Raising a lower bound with T1 and T2 operators, a few at a time: one C–N σ bond and one N–O σ bond of oxaziridine

Oxaziridine (CH₃NO, SMILES C1NO1). Bond lengths in Å: C–N 1.41; N–O 1.42. We keep 4 electrons in 4 delocalized RHF/6-31G* orbitals, named by their main parts, and freeze the other 20. Filled in the mean field: 1 = σ(N–O) + σ(C–N), 2 = σ(N–O) − σ(C–N). Empty: 3 = σ*(N–O) + σ*(C–N), 4 = σ*(N–O) − σ*(C–N).

Let a_p and b_p remove an up and a down electron from orbital p, and E_pq = a_p†a_q + b_p†b_q. Then H = Σ h_pq E_pq + ½ Σ (pq|rs) (E_pq E_rs − δ_qr E_ps) is defined by these rounded integrals, with h_pq = h_qp and (pq|rs) = (qp|rs) = (rs|pq). Any others are set to zero. That can drop small repulsion integrals, apart from their mean field, which we add to h. With that and the rounding, this H is only a model of the active space. Energies are in millihartree.
h11 = −2868, h22 = −2236, h33 = −1686, h44 = −1558, h12 = 8, h13 = −92, h14 = −196, h23 = −52, h24 = 102, h34 = −96
(11|11) = 717, (11|22) = 584, (11|33) = 600, (11|44) = 597, (22|22) = 573, (22|33) = 547, (22|44) = 552, (33|33) = 627, (33|44) = 511, (44|44) = 636
(12|12) = 124, (13|13) = 94, (14|14) = 112, (23|23) = 124, (24|24) = 70, (34|34) = 51
(11|12) = 20, (11|13) = 13, (11|14) = 67, (11|23) = −23, (11|24) = −33, (11|34) = 50, (22|12) = −29, (22|13) = 21, (22|14) = 57, (22|23) = 38, (22|24) = −39, (22|34) = 3, (33|12) = 64, (33|13) = −19, (33|14) = 64, (33|23) = 17, (33|24) = −58, (33|34) = 57, (44|12) = −78, (44|13) = 72, (44|14) = 62, (44|23) = 32, (44|24) = −9, (44|34) = −14
(12|13) = −60, (12|14) = −4, (12|23) = −37, (12|24) = −15, (12|34) = 58, (13|14) = 43, (13|23) = 71, (13|24) = 19, (13|34) = −18, (14|23) = 76, (14|24) = −61, (14|34) = 33, (23|24) = −34, (23|34) = −12, (24|34) = −23

E₀ is the lowest energy of this finite-basis H for 4 electrons with total spin 0. ⟨H⟩ is linear in the moments γ_pq = ⟨E_pq⟩ and Γ(pq|rs) = ⟨E_pq E_rs⟩ − δ_qr γ_ps, the spin-free one- and two-electron reduced density matrices (RDMs). As H is real, we can take the state to be real, with γ_pq = γ_qp and Γ(pq|rs) = Γ(rs|pq) = Γ(qp|sr). Minimizing ⟨H⟩ over all values of the moments that meet a chosen set of necessary conditions is a semidefinite program, and gives a lower bound (the variational 2-RDM method, or bootstrap).

Our operators are the excitations E_pq, the triplet excitations M_pq = √6 b_p†a_q, the singlet pairs S_pq = b_q a_p + b_p a_q, the triplet pairs T_pq = √6 a_q a_p, the hole pairs S† and T†, and c_p = √2 a_p and c†. The square roots only clear fractions. Averaging a state over all directions of its spin leaves γ and Γ unchanged, so we always do so, for trial states too. Then γ and Γ determine the averages of our operators' products, through ⟨a_p†a_q⟩ = γ_pq/2, ⟨a_p†b_r†b_s a_q⟩ = [2Γ(pq|rs) + Γ(ps|rq)]/6 and ⟨a_p†a_r†a_s a_q⟩ = [Γ(pq|rs) − Γ(ps|rq)]/6, and the same with a and b exchanged.

The N-representability conditions that we impose are:
- Sum rules, two for the number of electrons and one for the total spin: Σ γ_pp = 4, Σ_r Γ(pq|rr) = 3γ_pq and Σ_r Γ(pr|rq) = 0.
- The square O†O has ⟨O†O⟩ ≥ 0 for every real combination O of the operators in a chosen basis, so that their moment matrix ⟨A†B⟩ is positive semidefinite. It has a block for each type of operator, and the constant 1 counts as type E. Complete blocks give the P (S, T), Q (S†, T†) and G (E, M) conditions.

For a cubic operator O, the three-body terms cancel in the anticommutator {O†, O} = O†O + OO†, which we take as its square. So ⟨{O†, O}⟩ ≥ 0 is one more condition on the same moments (Erdahl). Cubic operators in the basis get blocks of their own, with entries ⟨{A†, B}⟩. The blocks Ec and Ma hold the products E_pq c_r (spin 1/2) and M_pq a_r (spin 3/2), and if complete they give the T2 condition. Sc and Ta hold S_pq c_r (spin 1/2) and T_pq a_r (spin 3/2), and give T1. Not all are independent, as S_pq c_r + S_qr c_p + S_rp c_q = 0.

This H is small enough to diagonalize, so we do that first. To make a trial state, we take the main kets of the exact lowest state, and optimize and round their amplitudes. This trial state, which we don't normalize, gives an upper bound. In its kets, pq creates the singlet pair a_p†b_q† + a_q†b_p†, and pp creates a_p†b_p†.
ψ = 1000|11 22⟩ − 94|11 33⟩ − 45|11 44⟩ − 45|22 44⟩ + 44|12 33⟩ − 41|22 33⟩ − 31|12 44⟩ + 21|11 34⟩ − 19|14 23⟩ + 18|12 34⟩ − 18|22 34⟩ + 12|33 44⟩ + 7|13 22⟩ + 5|11 24⟩ − 3|24 33⟩ − 2|13 44⟩
Its energy is U ≈ −6875.080, and its correlation energy, counted from its first ket, is 45. The orbitals hold 1.98, 1.97, 0.03 and 0.02 electrons. By the gap we mean U minus the lower bound, and by a gain or loss a rise or fall of the lower bound. We also use E₀ to judge our progress and decide when to stop.

We start with every linear and quadratic operator in the basis. The bound is then −6876.436.

At each step we look for single operators or small groups that would rule out the current minimizer, and shortlist them, mainly by cheap estimates that use ψ. We try each candidate by solving again, and keep the one that raises the bound most per operator. Those that we show or work through are picked afterwards: the winner, and a sample that favours large gains and violations. Choices are made before rounding, and ties or very near ties are broken arbitrarily. Gains, losses and computed bounds follow from the rounded gaps, so a very small gain or loss shows as zero. Moments, matrix entries, weights and other diagnostics are each rounded from unrounded values, so they can disagree in the last digits, or show as zero when small. Numbers are computed in floating point unless they are called proved. Proved bounds are rounded outwards, and the windows between them come from the printed numbers, as do percentages. By the minimizer we mean the optimal moments, taken near their analytic centre if they aren't unique.

The dual solution is a certificate: it writes ⟨H⟩ as the bound plus nonnegative terms, such as weighted squares. A term's slack is its value in ψ, so the slacks add up to the gap and show where the bound, or ψ, falls short. In a tight certificate, an operator's square can therefore have a large weight only if the operator nearly annihilates ψ. A certificate's split into squares isn't unique, so squares that we quote in different places can come from different splits. If a square averages to −v at the minimizer, forcing it up to zero should raise the bound by about kv²/2, where k is its stiffness. A new operator often gains more than that, since it allows other squares too. One extra solve gives the stiffness of every square: 1/k = gᵀ(∇²Φ)⁻¹g, where g is the gradient of that average with respect to the independent moments, and Φ = −μ Σ log det is the interior-point solver's barrier, summed over the blocks and scalar inequalities, at the central path's point with μ = gap/200.

Step 1. The gap is 1.356. We try 22 candidates, and show 9.
Slack in each block or other part of the certificate, leaving out any that rounds to zero: E 0.89, M 0.27, S 0.03, S† 0.10, T 0.03, T† 0.04.
Terms with most slack, taking at most one from each block: the square of E12 + 0.56 E43 − 0.48 E44 + 0.4 + … with weight 228 has 0.44; the square of M33 + 0.79 M12 + 0.56 M34 + 0.51 M21 + … with weight 29 has 0.19.
(a) The minimizer has Γ(33|33) = 0.0312 (0.0284 in ψ) and Γ(33|44) = 0.013 (0.006 in ψ). For A = M33a4 and B = M12a3,
⟨{A†, A}⟩ = 3γ33 − 3Γ(33|33) − Γ(33|44) − 2Γ(34|43) = −0.0003
⟨{A†, B}⟩ = Γ(12|43) + 2Γ(13|42) = −0.0095, ⟨{B†, B}⟩ = 3γ11 − 2Γ(11|22) − 2Γ(11|33) − Γ(12|21) − Γ(13|31) + Γ(22|33) − Γ(23|32) = 0.019
So O = A + 0.4B has ⟨{O†, O}⟩ = −0.0049, against 0.0013 in ψ.
Adding M12a3 and M33a4 would give the enlarged matrix the lowest eigenvalue −0.0042, whose eigenvector's square has stiffness 18000, which suggests a gain of 0.16. They gain 0.123, and separately they gain 0.000 and 0.001.
(b) The minimizer has Γ(22|33) = 0.015 (0.020 in ψ) and γ33 = 0.0354 (0.0340 in ψ). For A = S23c4 and B = S33c1,
⟨{A†, A}⟩ = 4 − 2γ22 − 2γ33 − 2γ44 + 2Γ(22|33) + Γ(22|44) + 2Γ(23|32) + Γ(33|44) = 0.0073
⟨{A†, B}⟩ = 2Γ(14|32) = 0.038, ⟨{B†, B}⟩ = 8 − 4γ11 − 8γ33 + 4Γ(11|33) + 4Γ(33|33) = 0.109
So O = A − 0.3B has ⟨{O†, O}⟩ = −0.0057, against 0.0019 in ψ.
Adding S23c4 and S33c1 would give eigenvalue −0.0056 and stiffness 13000, so we expect 0.20. They gain 0.176, though neither helps alone.
(c) The minimizer has Γ(33|33) = 0.0312 (0.0284 in ψ) and Γ(22|33) = 0.015 (0.020 in ψ). For A = M21a2, B = M31a3 and C = M32a4,
⟨{A†, A}⟩ = 3γ22 − Γ(11|22) − 2Γ(12|21) − 3Γ(22|22) = −0.001
⟨{A†, B}⟩ = −Γ(22|33) − 2Γ(23|32) = −0.003, ⟨{B†, B}⟩ = 3γ33 − Γ(11|33) − 2Γ(13|31) − 3Γ(33|33) = 0.016
⟨{A†, C}⟩ = Γ(12|34) + 2Γ(14|32) = 0.018, ⟨{B†, C}⟩ = Γ(12|34) − Γ(14|32) = −0.040, ⟨{C†, C}⟩ = 3γ33 − 2Γ(22|33) + Γ(22|44) − Γ(23|32) − Γ(24|42) − 2Γ(33|44) − Γ(34|43) = 0.081
So O = A − 0.8B − 0.5C has ⟨{O†, O}⟩ = −0.016, against 0.0045 in ψ.
Adding M21a2, M31a3 and M32a4 would give eigenvalue −0.0078 and stiffness 5900, so we expect 0.18. They gain 0.210, and separately they gain 0.001, 0.000 and 0.000.
Gains from other candidates: M21a2 → 0.001; M21a2, M32a4 and M42a3 → 0.090; S11c4, S13c2 and S23c1 → 0.165; S11c4, S22c3 and S23c1 → 0.140; S22c4 and S23c1 → 0.058; S23c4, S24c3 and S33c1 → 0.210.
We keep S23c4 and S33c1. Since S33c1 takes an electron from the nearly empty σ*(N–O) + σ*(C–N), and its adjoint puts an electron into the nearly full σ(N–O) + σ(C–N), both nearly annihilate ψ, and its square averages to only 0.11 there. The new certificate has S33c1 in the square of S23c4 − 0.34 S33c1, with weight 75.

Step 2. The gap is 1.180. We try 28 candidates, and show 10.
The minimizer has γ33 = 0.0355 (0.0340 in ψ). For A = S23c4, B = S33c1 and C = S23c1,
⟨{A†, A}⟩ = 4 − 2γ22 − 2γ33 − 2γ44 + 2Γ(22|33) + Γ(22|44) + 2Γ(23|32) + Γ(33|44) = 0.01259
⟨{A†, B}⟩ = 2Γ(14|32) = 0.03711, ⟨{B†, B}⟩ = 8 − 4γ11 − 8γ33 + 4Γ(11|33) + 4Γ(33|33) = 0.1094
⟨{A†, C}⟩ = −2γ14 + Γ(14|22) + Γ(14|33) = −0.00087, ⟨{B†, C}⟩ = −4γ23 + 2Γ(11|23) + 4Γ(23|33) = 0.0015, ⟨{C†, C}⟩ = 4 − 2γ11 − 2γ22 − 2γ33 + Γ(11|22) + Γ(11|33) + 2Γ(22|33) + 2Γ(23|32) = 0.016
So O = A − 0.34B + 0.1C has ⟨{O†, O}⟩ = −0.00011, against 0.0018 in ψ.
Adding S23c1 would give eigenvalue −0.00010 and stiffness 390000, so we expect 0.002. It gains 0.005.
Other candidates:
add | lowest eigenvector of the enlarged matrix | eigenvalue −v | eigenvector's square in ψ | k | kv²/2 | gain
M12a4, M21a4, M22a3 | 0.6 M21a4 − 0.6 M22a3 + 0.5 M12a4 | −0.0027 | 0.0028 | 20000 | 0.073 | 0.080
S11c3, S12c3, S22c3 | 0.7 S22c3 + 0.6 S12c3 − 0.2 S23c4 − 0.1 S11c3 + … | −0.0035 | 0.0013 | 6000 | 0.037 | 0.068
S12c3 | 0.9 S23c4 − 0.3 S33c1 − 0.08 S12c3 | −0.00019 | 0.0016 | 380000 | 0.007 | 0.011
S12c3, S22c3 | 0.7 S12c3 + 0.7 S22c3 − 0.3 S23c4 + 0.1 S33c1 | −0.0026 | 0.0014 | 8100 | 0.027 | 0.051
S14c3 | 0.9 S23c4 − 0.3 S33c1 − 0.09 S14c3 | −0.00010 | 0.0013 | 780000 | 0.004 | 0.007
S22c1 | 0.9 S23c4 − 0.4 S33c1 − 0.017 S22c1 | −0.00073 | 0.0014 | 370000 | 0.10 | 0.058
S24c3 | 0.8 S23c4 + 0.5 S24c3 − 0.3 S33c1 | −0.00065 | 0.0011 | 140000 | 0.030 | 0.034
S34c1 | 0.9 S23c4 − 0.3 S33c1 + 0.1 S34c1 | −0.00022 | 0.0012 | 530000 | 0.013 | 0.017
S34c2 | 0.8 S34c2 − 0.5 S23c4 + 0.5 S33c1 | −0.0015 | 0.0024 | 27000 | 0.030 | 0.034
We keep S22c1, which takes three electrons from σ(N–O) + σ(C–N) and σ(N–O) − σ(C–N).

Step 3. The gap is 1.122. We try 25 candidates, and show 9.
(a) The minimizer has γ33 = 0.0353 (0.0340 in ψ) and Γ(34|43) = 0.0012 (0.0031 in ψ; coefficient 51 in ⟨H⟩, counting every term with this moment). For A = S23c4, B = S24c3, C = S33c1 and D = S22c1,
⟨{A†, A}⟩ = 4 − 2γ22 − 2γ33 − 2γ44 + 2Γ(22|33) + Γ(22|44) + 2Γ(23|32) + Γ(33|44) = 0.0131
⟨{A†, B}⟩ = −2 + γ22 + γ33 + γ44 − Γ(22|33) − Γ(22|44) − Γ(23|32) − Γ(24|42) + Γ(34|43) = 0.0006, ⟨{B†, B}⟩ = 4 − 2γ22 − 2γ33 − 2γ44 + Γ(22|33) + 2Γ(22|44) + 2Γ(24|42) + Γ(33|44) = 0.0016
⟨{A†, C}⟩ = 2Γ(14|32) = 0.0367, ⟨{B†, C}⟩ = −2Γ(12|34) − 2Γ(14|32) = 0.0066, ⟨{C†, C}⟩ = 8 − 4γ11 − 8γ33 + 4Γ(11|33) + 4Γ(33|33) = 0.1083
⟨{A†, D}⟩ = 2Γ(14|23) = −0.218, ⟨{B†, D}⟩ = 2Γ(13|24) = −0.001, ⟨{C†, D}⟩ = 4Γ(23|23) = −0.765, ⟨{D†, D}⟩ = 8 − 4γ11 − 8γ22 + 4Γ(11|22) + 4Γ(22|22) = 7.80
So O = A + B − 0.6C − 0.03D has ⟨{O†, O}⟩ = −0.0045, against 0.00068 in ψ.
Adding S24c3 would give eigenvalue −0.0019 and stiffness 100000, so we expect 0.18. It gains 0.199.
(b) The minimizer has Γ(11|44) = 0.0156 (0.0175 in ψ) and Γ(34|43) = 0.0012 (0.0031 in ψ; coefficient 51 in ⟨H⟩). For A = S34c1 and B = S44c1,
⟨{A†, A}⟩ = 4 − 2γ11 − 2γ33 − 2γ44 + Γ(11|33) + Γ(11|44) + 2Γ(33|44) + 2Γ(34|43) = 0.0157
⟨{A†, B}⟩ = −4γ34 + 2Γ(11|34) + 4Γ(34|44) = −0.0300, ⟨{B†, B}⟩ = 8 − 4γ11 − 8γ44 + 4Γ(11|44) + 4Γ(44|44) = 0.049
So O = A + 0.6B has ⟨{O†, O}⟩ = −0.0027, against 0.0015 in ψ.
Adding S34c1 and S44c1 would give eigenvalue −0.0035 and stiffness 19000, so we expect 0.12. They gain 0.332, and separately they gain 0.153 and 0.043.
(c) The minimizer has Γ(33|33) = 0.0305 (0.0284 in ψ). For A = M32a3 and B = M42a3,
⟨{A†, A}⟩ = 3γ33 − Γ(22|33) − 2Γ(23|32) − 3Γ(33|33) = 0.0065
⟨{A†, B}⟩ = 3γ34 − 2Γ(22|34) − Γ(23|42) − 3Γ(33|34) = −0.0184, ⟨{B†, B}⟩ = 3γ44 + Γ(22|33) − 2Γ(22|44) − Γ(23|32) − Γ(24|42) − 2Γ(33|44) − Γ(34|43) = 0.037
So O = A + 0.5B has ⟨{O†, O}⟩ = −0.0027, against 0.00057 in ψ.
Adding M32a3 and M42a3 would give eigenvalue −0.0022 and stiffness 15000, so we expect 0.036. They gain 0.073, though neither helps alone.
Gains from other candidates: S11c2 → 0.082; S13c2 → 0.015; S13c4, S34c1 and S44c1 → 0.396; S33c2 → 0.043; S34c2 → 0.199; S44c2 → 0.081.
We keep S24c3, which takes three electrons from σ(N–O) − σ(C–N), σ*(N–O) + σ*(C–N) and σ*(N–O) − σ*(C–N). Since S24c3 takes an electron from the nearly empty σ*(N–O) − σ*(C–N), and its adjoint puts an electron into the nearly full σ(N–O) − σ(C–N), both nearly annihilate ψ, and its square averages to only 0.0018 there. The new certificate has S24c3 in the square of S23c4 + 0.64 S24c3 − 0.56 S33c1 − 0.03 S22c1, with weight 103, and its cross terms with S24c3 supply 148 of the coefficient 152 of Γ(14|32) in ⟨H⟩.

Step 4. The gap is 0.923. We try 26 candidates, and show 10.
Slack by part: E 0.51, M 0.15, S 0.03, S† 0.04, T 0.02, T† 0.02, Sc 0.15.
Terms with most slack: the square of E12 − 0.55 E44 − 0.52 E14 + 0.44 E43 + … with weight 142 has 0.23; the square of S23c4 − 0.52 S33c1 + 0.41 S24c3 + … with weight 142 has 0.14.
(a) The minimizer has Γ(33|44) = 0.010 (0.006 in ψ). For A = M43a4 and B = M12a4,
⟨{A†, A}⟩ = 3γ44 − Γ(33|44) − 2Γ(34|43) − 3Γ(44|44) = 0.00261
⟨{A†, B}⟩ = −Γ(12|34) − 2Γ(14|32) = −0.0152, ⟨{B†, B}⟩ = 3γ11 − 2Γ(11|22) − 2Γ(11|44) − Γ(12|21) − Γ(14|41) + Γ(22|44) − Γ(24|42) = 0.069
So O = A + 0.2B has ⟨{O†, O}⟩ = −0.00071, against 0.0010 in ψ.
Adding M12a4 and M43a4 would give eigenvalue −0.00068 and stiffness 44000, so we expect 0.010. They gain 0.014, though neither helps alone.
(b) The minimizer has γ33 = 0.0359 (0.0340 in ψ). For A = S23c4, B = S33c1, C = S22c1 and D = S11c2,
⟨{A†, A}⟩ = 4 − 2γ22 − 2γ33 − 2γ44 + 2Γ(22|33) + Γ(22|44) + 2Γ(23|32) + Γ(33|44) = 0.0131
⟨{A†, B}⟩ = 2Γ(14|32) = 0.0364, ⟨{B†, B}⟩ = 8 − 4γ11 − 8γ33 + 4Γ(11|33) + 4Γ(33|33) = 0.1066
⟨{A†, C}⟩ = 2Γ(14|23) = −0.218, ⟨{B†, C}⟩ = 4Γ(23|23) = −0.755, ⟨{C†, C}⟩ = 8 − 4γ11 − 8γ22 + 4Γ(11|22) + 4Γ(22|22) = 7.80
⟨{A†, D}⟩ = −2Γ(13|14) = 0.070, ⟨{B†, D}⟩ = −4Γ(13|23) = 0.361, ⟨{C†, D}⟩ = 4γ12 − 4Γ(11|12) − 4Γ(12|22) = 0.00, ⟨{D†, D}⟩ = 8 − 8γ11 − 4γ22 + 4Γ(11|11) + 4Γ(11|22) = 7.81
So O = A − 0.7B − 0.04C + 0.02D has ⟨{O†, O}⟩ = −0.0022, against 0.0011 in ψ.
Adding S11c2 would give eigenvalue −0.0016 and stiffness 100000, so we expect 0.13. It gains 0.166.
Gains from other candidates: S12c3 → 0.015; S13c2 → 0.009; S13c4 → 0.011; S14c3 → 0.097; S23c1 → 0.005; S33c2 → 0.051; S33c4 → 0.007; S34c1 → 0.071.
We keep S11c2, which takes three electrons from σ(N–O) + σ(C–N) and σ(N–O) − σ(C–N). The new certificate has S11c2 in the square of S23c4 − 0.62 S33c1 + 0.45 S24c3 + 0.012 S11c2 + …, with weight 154.

Step 5. The gap is 0.757. We try 24 candidates, and show 7.
(a) The minimizer has Γ(11|44) = 0.0148 (0.0175 in ψ). For A = S44c1, B = S44c2, C = S33c1 and D = S11c2,
⟨{A†, A}⟩ = 8 − 4γ11 − 8γ44 + 4Γ(11|44) + 4Γ(44|44) = 0.0424
⟨{A†, B}⟩ = −4γ12 + 4Γ(12|44) = 0.0658, ⟨{B†, B}⟩ = 8 − 4γ22 − 8γ44 + 4Γ(22|44) + 4Γ(44|44) = 0.108
⟨{A†, C}⟩ = 4Γ(34|34) = 0.0205, ⟨{B†, C}⟩ = 0, ⟨{C†, C}⟩ = 8 − 4γ11 − 8γ33 + 4Γ(11|33) + 4Γ(33|33) = 0.107
⟨{A†, D}⟩ = −4Γ(14|24) = −0.279, ⟨{B†, D}⟩ = 4Γ(14|14) = −0.36, ⟨{C†, D}⟩ = −4Γ(13|23) = 0.34, ⟨{D†, D}⟩ = 8 − 8γ11 − 4γ22 + 4Γ(11|11) + 4Γ(11|22) = 7.81
So O = A − 0.5B − 0.3C + 0.02D has ⟨{O†, O}⟩ = −0.0040, against 0.0010 in ψ.
Adding S44c1 and S44c2 would give eigenvalue −0.0041 and stiffness 9800, so we expect 0.082. They gain 0.112, and separately they gain 0.015 and 0.023.
(b) The minimizer has γ33 = 0.0354 (0.0340 in ψ) and Γ(22|33) = 0.0174 (0.0196 in ψ). For A = S33c2, B = S33c1 and C = S22c1,
⟨{A†, A}⟩ = 8 − 4γ22 − 8γ33 + 4Γ(22|33) + 4Γ(33|33) = 0.0427
⟨{A†, B}⟩ = −4γ12 + 4Γ(12|33) = −0.0666, ⟨{B†, B}⟩ = 8 − 4γ11 − 8γ33 + 4Γ(11|33) + 4Γ(33|33) = 0.1073
⟨{A†, C}⟩ = −4Γ(13|23) = 0.341, ⟨{B†, C}⟩ = 4Γ(23|23) = −0.758, ⟨{C†, C}⟩ = 8 − 4γ11 − 8γ22 + 4Γ(11|22) + 4Γ(22|22) = 7.81
So O = A + 0.9B + 0.05C has ⟨{O†, O}⟩ = −0.0049, against 0.0039 in ψ.
Adding S33c2 would give eigenvalue −0.0033 and stiffness 8700, so we expect 0.047. It gains 0.045.
Gains from other candidates: M32a3 and M42a3 → 0.020; S11c3, S44c1 and S44c2 → 0.154; S13c2 → 0.009; S14c2 → 0.012; S44c1 → 0.015.
We keep S44c1 and S44c2.

Step 6. The gap is 0.645. We try 24 candidates, and show 13.
Slack by part: E 0.42, M 0.07, S 0.03, S† 0.03, T 0.02, T† 0.03, Sc 0.05.
(a) The minimizer has γ33 = 0.0356 (0.0340 in ψ) and Γ(22|24) = 0.0124 (0.0100 in ψ; coefficient −78 in ⟨H⟩). For A = S24c3, B = S23c4, C = S22c3 and D = S44c1,
⟨{A†, A}⟩ = 4 − 2γ22 − 2γ33 − 2γ44 + Γ(22|33) + 2Γ(22|44) + 2Γ(24|42) + Γ(33|44) = 0.0019
⟨{A†, B}⟩ = −2 + γ22 + γ33 + γ44 − Γ(22|33) − Γ(22|44) − Γ(23|32) − Γ(24|42) + Γ(34|43) = 0.0017, ⟨{B†, B}⟩ = 4 − 2γ22 − 2γ33 − 2γ44 + 2Γ(22|33) + Γ(22|44) + 2Γ(23|32) + Γ(33|44) = 0.013
⟨{A†, C}⟩ = −4γ24 + 4Γ(22|24) + 2Γ(24|33) = 0.0052, ⟨{B†, C}⟩ = 2γ24 − 2Γ(22|24) + 2Γ(23|34) = −0.0052, ⟨{C†, C}⟩ = 8 − 8γ22 − 4γ33 + 4Γ(22|22) + 4Γ(22|33) = 0.029
⟨{A†, D}⟩ = 2Γ(13|42) = −0.0066, ⟨{B†, D}⟩ = −2Γ(12|43) − 2Γ(13|42) = 0.0091, ⟨{C†, D}⟩ = 0, ⟨{D†, D}⟩ = 8 − 4γ11 − 8γ44 + 4Γ(11|44) + 4Γ(44|44) = 0.046
So O = A − 0.3B − 0.2C + 0.2D has ⟨{O†, O}⟩ = −0.0014, against 0.00045 in ψ.
Adding S22c3 would give eigenvalue −0.0022 and stiffness 18000, so we expect 0.044. It gains 0.078.
(b) The minimizer has Γ(11|44) = 0.0157 (0.0175 in ψ) and Γ(11|34) = −0.0114 (−0.0100 in ψ; coefficient 100 in ⟨H⟩). For A = S34c1 and B = S44c1,
⟨{A†, A}⟩ = 4 − 2γ11 − 2γ33 − 2γ44 + Γ(11|33) + Γ(11|44) + 2Γ(33|44) + 2Γ(34|43) = 0.0182
⟨{A†, B}⟩ = −4γ34 + 2Γ(11|34) + 4Γ(34|44) = −0.0303, ⟨{B†, B}⟩ = 8 − 4γ11 − 8γ44 + 4Γ(11|44) + 4Γ(44|44) = 0.0457
So O = A + 0.6B has ⟨{O†, O}⟩ = −0.0017, against 0.0015 in ψ.
Adding S34c1 would give eigenvalue −0.0017 and stiffness 19000, so we expect 0.027. It gains 0.122.
(c) The minimizer has γ33 = 0.0356 (0.0340 in ψ) and Γ(13|31) = −0.0270 (−0.0257 in ψ; coefficient 94 in ⟨H⟩). For A = S13c4 and B = S33c1,
⟨{A†, A}⟩ = 4 − 2γ11 − 2γ33 − 2γ44 + 2Γ(11|33) + Γ(11|44) + 2Γ(13|31) + Γ(33|44) = 0.00123
⟨{A†, B}⟩ = 2γ34 + 2Γ(13|41) − 2Γ(33|34) = 0.0129, ⟨{B†, B}⟩ = 8 − 4γ11 − 8γ33 + 4Γ(11|33) + 4Γ(33|33) = 0.111
So O = A − 0.1B has ⟨{O†, O}⟩ = −0.00024, against 0.00075 in ψ.
Adding S13c4 would give eigenvalue −0.0016 and stiffness 44000, so we expect 0.056. It gains 0.081.
Gains from other candidates: M32a3 and M42a3 → 0.019; S11c3 → 0.042; S11c3, S22c3 and S33c2 → 0.166; S11c4 → 0.031; S11c4 and S22c4 → 0.137; S11c4, S22c4 and S33c4 → 0.164; S13c2 → 0.025; S22c3 and S33c2 → 0.151; S22c4 → 0.064; S44c3 → 0.078.
We keep S34c1, which takes three electrons from σ(N–O) + σ(C–N), σ*(N–O) + σ*(C–N) and σ*(N–O) − σ*(C–N).

Step 7. The gap is 0.523. We try 22 candidates, and show 9.
Terms with most slack: the square of E24 − 0.91 E14 + 0.61 E13 − 0.43 E23 + … with weight 156 has 0.15; the square of M13 + 0.38 M14 + 0.31 M23 + 0.22 M12 + … with weight 52 has 0.034; the square of S44c1 + 0.91 S24c3 − 0.52 S33c1 − 0.42 S44c2 + … with weight 25 has 0.031.
(a) The minimizer has γ33 = 0.0351 (0.0340 in ψ) and γ44 = 0.0180 (0.0175 in ψ). For A = S24c3, B = S23c4, C = S44c1 and D = S44c3,
⟨{A†, A}⟩ = 4 − 2γ22 − 2γ33 − 2γ44 + Γ(22|33) + 2Γ(22|44) + 2Γ(24|42) + Γ(33|44) = 0.00176
⟨{A†, B}⟩ = −2 + γ22 + γ33 + γ44 − Γ(22|33) − Γ(22|44) − Γ(23|32) − Γ(24|42) + Γ(34|43) = 0.00145, ⟨{B†, B}⟩ = 4 − 2γ22 − 2γ33 − 2γ44 + 2Γ(22|33) + Γ(22|44) + 2Γ(23|32) + Γ(33|44) = 0.0135
⟨{A†, C}⟩ = 2Γ(13|42) = −0.00666, ⟨{B†, C}⟩ = −2Γ(12|43) − 2Γ(13|42) = 0.0116, ⟨{C†, C}⟩ = 8 − 4γ11 − 8γ44 + 4Γ(11|44) + 4Γ(44|44) = 0.0498
⟨{A†, D}⟩ = −4γ24 + 2Γ(24|33) + 4Γ(24|44) = −0.041, ⟨{B†, D}⟩ = 2γ24 − 2Γ(23|34) − 2Γ(24|33) − 2Γ(24|44) = 0.022, ⟨{C†, D}⟩ = −4γ13 + 4Γ(13|44) = −0.069, ⟨{D†, D}⟩ = 8 − 4γ33 − 8γ44 + 4Γ(33|44) + 4Γ(44|44) = 7.79
So O = A − 0.3B + 0.2C + 0.01D has ⟨{O†, O}⟩ = −0.00041, against 0.00019 in ψ.
Adding S44c3 would give eigenvalue −0.0012 and stiffness 100000, so we expect 0.072. It gains 0.094.
(b) The minimizer has γ33 = 0.0351 (0.0340 in ψ) and γ44 = 0.0180 (0.0175 in ψ). For A = S24c3, B = S14c3 and C = S44c1,
⟨{A†, A}⟩ = 4 − 2γ22 − 2γ33 − 2γ44 + Γ(22|33) + 2Γ(22|44) + 2Γ(24|42) + Γ(33|44) = 0.0018
⟨{A†, B}⟩ = −2γ12 + Γ(12|33) + 2Γ(12|44) + 2Γ(14|42) = −0.00519, ⟨{B†, B}⟩ = 4 − 2γ11 − 2γ33 − 2γ44 + Γ(11|33) + 2Γ(11|44) + 2Γ(14|41) + Γ(33|44) = 0.0133
⟨{A†, C}⟩ = 2Γ(13|42) = −0.0067, ⟨{B†, C}⟩ = 2γ34 + 2Γ(13|41) − 2Γ(34|44) = 0.0232, ⟨{C†, C}⟩ = 8 − 4γ11 − 8γ44 + 4Γ(11|44) + 4Γ(44|44) = 0.050
So O = A + 0.7B − 0.2C has ⟨{O†, O}⟩ = −0.00077, against 0.00044 in ψ.
Adding S14c3 would give eigenvalue −0.0010 and stiffness 31000, so we expect 0.016. It gains 0.021.
Gains from other candidates: S11c3 → 0.047; S12c3 → 0.058; S13c4 → 0.021; S14c2 → 0.051; S22c4 → 0.060; S23c1 → 0.051; S24c1 → 0.048.
We keep S44c3, which takes three electrons from σ*(N–O) + σ*(C–N) and σ*(N–O) − σ*(C–N).

Step 8. The gap is 0.429. We try 22 candidates.
As a check, we then solve for each operator not yet in block Sc, with these gains: S11c3 → 0.023; S11c4 → 0.002; S12c3 → 0.030; S12c4 → 0.019; S13c2 → 0.019; S13c4 → 0.052; S14c2 → 0.013; S14c3 → 0.052; S22c3 → 0.034; S22c4 → 0.044; S23c1 → 0.031; S24c1 → 0.050; S33c2 → 0.012; S33c4 → 0.015; S34c2 → 0.000.
The best of these is also the best of our candidates. We keep S13c4, which takes three electrons from σ(N–O) + σ(C–N), σ*(N–O) + σ*(C–N) and σ*(N–O) − σ*(C–N).

Step 9. The gap is 0.377. We try 22 candidates, and show 8.
Terms with most slack: the square of E14 + 0.43 E23 + 0.4 E13 − 0.31 E24 + … with weight 384 has 0.12; the square of M13 − 0.31 M14 + 0.28 M12 + 0.27 M33 + … with weight 51 has 0.05; the square of S34c1 − 0.99 S13c4 − 0.72 S23c4 + 0.63 S33c1 + … with weight 38 has 0.038.
add | eigenvector | −v | in ψ | k | kv²/2 | gain
M11a3, M32a3, M42a3 | 0.9 M32a3 + 0.4 M42a3 + 0.1 M11a3 | −0.00020 | 0.00019 | 480000 | 0.010 | 0.012
S11c4 | 0.8 S13c4 − 0.4 S24c3 − 0.3 S34c1 − 0.09 S11c4 + … | −0.00029 | 0.00010 | 170000 | 0.007 | 0.017
S11c4, S22c4 | 0.6 S24c3 − 0.5 S23c4 + 0.4 S13c4 + 0.3 S44c1 + … | −0.0018 | 0.00064 | 14000 | 0.023 | 0.075
S14c2 | 0.7 S44c1 − 0.4 S13c4 + 0.4 S24c3 − 0.2 S14c2 + … | −0.00054 | 0.00016 | 90000 | 0.013 | 0.042
S22c3 | 0.8 S13c4 + 0.4 S24c3 + 0.3 S44c1 − 0.2 S22c3 + … | −0.0011 | 0.00049 | 36000 | 0.022 | 0.051
S22c4, S33c4 | 0.6 S24c3 + 0.5 S44c1 − 0.5 S23c4 − 0.3 S22c4 + … | −0.0014 | 0.0012 | 18000 | 0.018 | 0.085
S24c1 | 0.5 S13c4 + 0.5 S24c1 − 0.4 S34c1 + 0.4 S44c1 + … | −0.0022 | 0.00057 | 16000 | 0.039 | 0.066
S33c4 | 0.9 S13c4 − 0.4 S34c1 − 0.1 S44c1 + 0.01 S33c4 + … | −0.00080 | 0.00010 | 180000 | 0.058 | 0.059
We keep S24c1, which takes three electrons from σ(N–O) + σ(C–N), σ(N–O) − σ(C–N) and σ*(N–O) − σ*(C–N).

In tables, O combines the new operators, and perhaps some already in the basis, so that its square has a negative average at the minimizer.

Steps 10 to 14, showing only what we keep:
step | gap | add | O | ⟨{O†, O}⟩ | in ψ | gain
10 | 0.311 | S11c3 | S24c3 − 0.3 S23c4 + 0.2 S24c1 + 0.2 S44c1 − 0.1 S11c3 | −0.00022 | 0.00040 | 0.040
11 | 0.271 | S13c2 | S13c2 + 0.9 S34c1 + 0.5 S44c1 − 0.3 S11c3 − 0.02 S11c2 | −0.0019 | 0.0012 | 0.039
12 | 0.232 | S12c4 | S24c3 + 0.9 S24c1 + 0.5 S12c4 + 0.15 S11c3 + 0.1 S44c2 | −0.00043 | 0.00033 | 0.035
13 | 0.197 | S11c4, S22c4, S33c4 | S13c4 + 0.8 S11c4 − 0.7 S12c4 − 0.4 S23c4 − 0.3 S22c4 − 0.02 S33c4 | −0.0023 | 0.00027 | 0.068
14 | 0.129 | S12c3 | (no short one found with round coefficients and a sizeable violation) | – | – | 0.002

At step 14 we also tried adding many operators at once and pruning them, but got no better small group. With 18 operators added, the bound is −6875.207 and the gap is 0.127. We stop here, after trying two more steps and undoing them, because they gain little per operator. The first one's best candidate, S22c3, would gain only 0.002. Adding many operators at once and pruning them gives no better small group.

To judge what completing one block would gain, we can add up kv²/2 over the negative eigenvectors that it would have at the last minimizer:
block | lowest eigenvalue | Σ kv²/2 | gain
Ec | −0.0016 | 0.073 | 0.105
Ma | −0.000027 | 0.001 | 0.002
Sc | −0.000032 | 0.001 | 0.002
Ta | 0 | 0 | 0.000
Completing every cubic block would leave a gap of 0.022.

To see which of the first 13 choices still matter, we take each out of the final basis in turn:
operators | gain when added | loss if removed now
S23c4, S33c1 | 0.176 | 0.018
S22c1 | 0.058 | 0.010
S24c3 | 0.199 | 0.002
S11c2 | 0.166 | 0.006
S44c1, S44c2 | 0.112 | 0.038
S34c1 | 0.122 | 0.002
S44c3 | 0.094 | 0.010
S13c4 | 0.052 | 0.002
S24c1 | 0.066 | 0.009
S11c3 | 0.040 | 0.005
S13c2 | 0.039 | 0.024
S12c4 | 0.035 | 0.003
S11c4, S22c4, S33c4 | 0.068 | 0.067

A cheaper search takes the candidate with the highest score per operator at each step, without trying the others. Let −v be the lowest eigenvalue that the candidate's block would have at the minimizer, and s the average in ψ of that eigenvector's square. To offset the factors √6, we divide the violations in blocks Ma and Ta by 1.5 before comparing them. From the same start, each score picks up to 13 operators, and stops sooner if it finds no candidate that fits. These are its picks, and the gap after each:
By the violation v: S23c4 and S33c1 → 1.180; S34c2 → 1.146; S22c1 → 0.923; S33c2 → 0.872; S44c2 → 0.812; S13c4 → 0.697; S14c2 and S22c3 → 0.519; S22c4 → 0.448; S11c2 → 0.306; S11c4 → 0.252; S13c2 → 0.202.
By the relative violation v/(v + s): M21a3 and M33a4 → 1.283; M12a3 → 1.199; M22a3 → 1.111; M11a2 → 1.047; M31a2 → 0.991; M21a4 → 0.828; M11a3 → 0.728; M22a4 → 0.502; M42a4 → 0.404; M12a4 → 0.365; M31a4 → 0.279; M31a3 → 0.232.
By their product v²/(v + s): S23c4 and S33c1 → 1.180; S33c2 and S34c2 → 1.116; S22c1 → 0.872; S44c2 → 0.812; S13c4 → 0.697; S11c4, S22c3, S22c4 and S33c4 → 0.391; S13c2 → 0.343; S14c2 → 0.269.
By the estimate kv²/2, capped at gap × v/(v + s): S23c4 and S33c1 → 1.180; S22c1 → 1.122; S34c2 → 0.923; S11c2 → 0.757; S33c2 → 0.712; S34c1 and S44c2 → 0.521; S12c3 → 0.463; S13c2 → 0.419; S11c3 → 0.296; S24c1 → 0.273; S12c4 → 0.230.
The search above left 0.232 after 13 operators.

The sum-of-squares certificate for the conditions that we chose, rounded to rational numbers and verified in exact arithmetic, proves E₀ ≥ −6875.207. These are some of its main squares:
weight | operator | slack
239 | S11† + 0.53 S22† + 0.09 S33† + 0.07 S44† + … | 0.007
234 | S13c2 + 0.37 S12c4 + 0.33 S24c1 + 0.22 S11c4 + … | 0.008
131 | S34c1 + 0.74 S13c4 − 0.38 S24c3 + 0.31 S44c2 + … | 0.005
64 | S11c4 − 0.46 S22c4 + 0.39 S11c3 + 0.28 S12c3 + … | 0.003
47 | S24c3 − 0.61 S44c1 + 0.43 S44c2 + 0.15 S12c3 + … | 0.001
24 | S12c4 − 0.85 S22c4 − 0.52 S44c1 + 0.48 S13c4 + … | 0.001
To see why S11† and S33† go together, note that S11†|22 33⟩ = S33†|11 22⟩. These kets have amplitudes −41 and 1000 in ψ, so they cancel in S11† + 0.041 S33†. Its square averages to 0.011 in ψ, against 0.018 for S11† alone.

With the trial state, we have proved −6875.207 ≤ E₀ ≤ −6875.079, a window of 0.128, or 0.28% of ψ's correlation energy. Our earlier diagonalization gave E₀ ≈ −6875.102, so the lower bound is off by 0.105 and the upper by 0.023.